Quenched free energy of a disordered Ising chain in a field

Ising spins ± sit on an infinite chain. A step adds a spin, with weight x if it equals the last one, times u if it is + or v if it is −. Steps are independently of type A with (u, v) = (1, 2) or B with (u, v) = (2, 1), equally likely, and x = 3 throughout. Bound γ = lim ⟨ln Z⟩/N = −βf per step.

Bounds are rounded outwards (lower ones down, upper ones up), as are the least and greatest ratios below. Gaps come from the printed numbers.

The state is the last spin, + or −. From the old state (row) to the new (column), the transfer matrices are A = [3 2; 1 6] and B = [6 1; 2 3].

By Jensen, averaging Z itself bounds γ from above: (1/2)A + (1/2)B = [9 3; 3 9]/2 has the characteristic polynomial λ² − 9λ + 18 and top eigenvalue 6, so γ ≤ 1.7918. Multiplying each type's matrix by some c > 0 only adds ⟨ln c⟩ to γ, but can improve this annealed bound (Morita). Here that gains nothing. Such weights on runs of 2, 3 and 4 steps give 1.79029, 1.790007 and 1.789950. From below, ln Z is convex in the entries' logarithms, so each entry may be replaced by its geometric mean: [4.242641 1.414214; 1.414214 4.242641] has eigenvalue 5.6569, and γ ≥ 1.7328.

End the product of matrices with the column e = (1, 1), which doesn't change γ. A step M after the k steps W multiplies Z by a weighted mean of the ratios of WMe's components to We's, whatever came earlier. So the mean logarithms of the least and greatest ratio bound γ.
k = 0: Ae = (5, 7): 5 to 7; Be = (7, 5): 5 to 7. So ln 5 ≤ γ ≤ ln 7, or 1.609 ≤ γ ≤ 1.946.
k = 1: AAe = (29, 47): 29/5 to 47/7; ABe = (31, 37): 37/7 to 31/5; BAe = (37, 31): 37/7 to 31/5; BBe = (47, 29): 29/5 to 47/7. So (1/2) ln(29/5) + (1/2) ln(37/7) ≤ γ ≤ (1/2) ln(47/7) + (1/2) ln(31/5), or 1.711 ≤ γ ≤ 1.865.
k = 2: AAAe = (181, 311): 181/29 to 311/47; AABe = (167, 253): 253/47 to 167/29; ABAe = (173, 223): 173/31 to 223/37; ABBe = (199, 221): 221/37 to 199/31; BAAe = (221, 199): 221/37 to 199/31; BABe = (223, 173): 173/31 to 223/37; BBAe = (253, 167): 253/47 to 167/29; BBBe = (311, 181): 181/29 to 311/47. So 1.755 ≤ γ ≤ 1.824.
k = 3: AAAAe = (1165, 2047): 6.436 to 6.582; AAABe = (1007, 1685): 5.418 to 5.564; AABAe = (965, 1511): 965/167 to 5.973; AABBe = (1039, 1525): 6.027 to 6.222; ABAAe = (1061, 1415): 6.132 to 6.346; ABABe = (1015, 1261): 5.654 to 5.868; ABBAe = (1093, 1255): 5.492 to 5.679; ABBBe = (1295, 1397): 6.321 to 6.508; BAAAe = (1397, 1295): 6.321 to 6.508; BAABe = (1255, 1093): 5.492 to 5.679; BABAe = (1261, 1015): 5.654 to 5.868; BABBe = (1415, 1061): 6.132 to 6.346; BBAAe = (1525, 1039): 6.027 to 6.222; BBABe = (1511, 965): 965/167 to 5.973; BBBAe = (1685, 1007): 5.418 to 5.564; BBBBe = (2047, 1165): 6.436 to 6.582. The unrounded ratios give 1.774 ≤ γ ≤ 1.806.

Gaps are relative to the plain annealed bound's excess over the last row's midpoint, 0.0019.
k | sequences | γ ≥ | γ ≤ | gap | time
3 | 16 | 1.774 | 1.806 | 1684% | <0.01 s
4 | 32 | 1.783 | 1.797 | 737% | <0.01 s
5 | 64 | 1.7868 | 1.7931 | 332% | <0.01 s
6 | 128 | 1.7885 | 1.7914 | 153% | <0.01 s
7 | 256 | 1.7893 | 1.7906 | 68% | <0.01 s
8 | 512 | 1.78965 | 1.79022 | 30% | <0.01 s
10 | 2,048 | 1.78987 | 1.79000 | 6.8% | 0.01 s
12 | 8,192 | 1.789924 | 1.789947 | 1.2% | 0.05 s
14 | 32,768 | 1.7899332 | 1.7899379 | 0.25% | 0.2 s
16 | 131,072 | 1.78993503 | 1.78993597 | 0.049% | 0.7 s

The periodic chain AB = [22 9; 18 19] grows at 1.7530 per step, below γ. Long pure stretches, with eigenvalues (9 + √17)/2 and (9 + √17)/2, give 1.8812, above γ.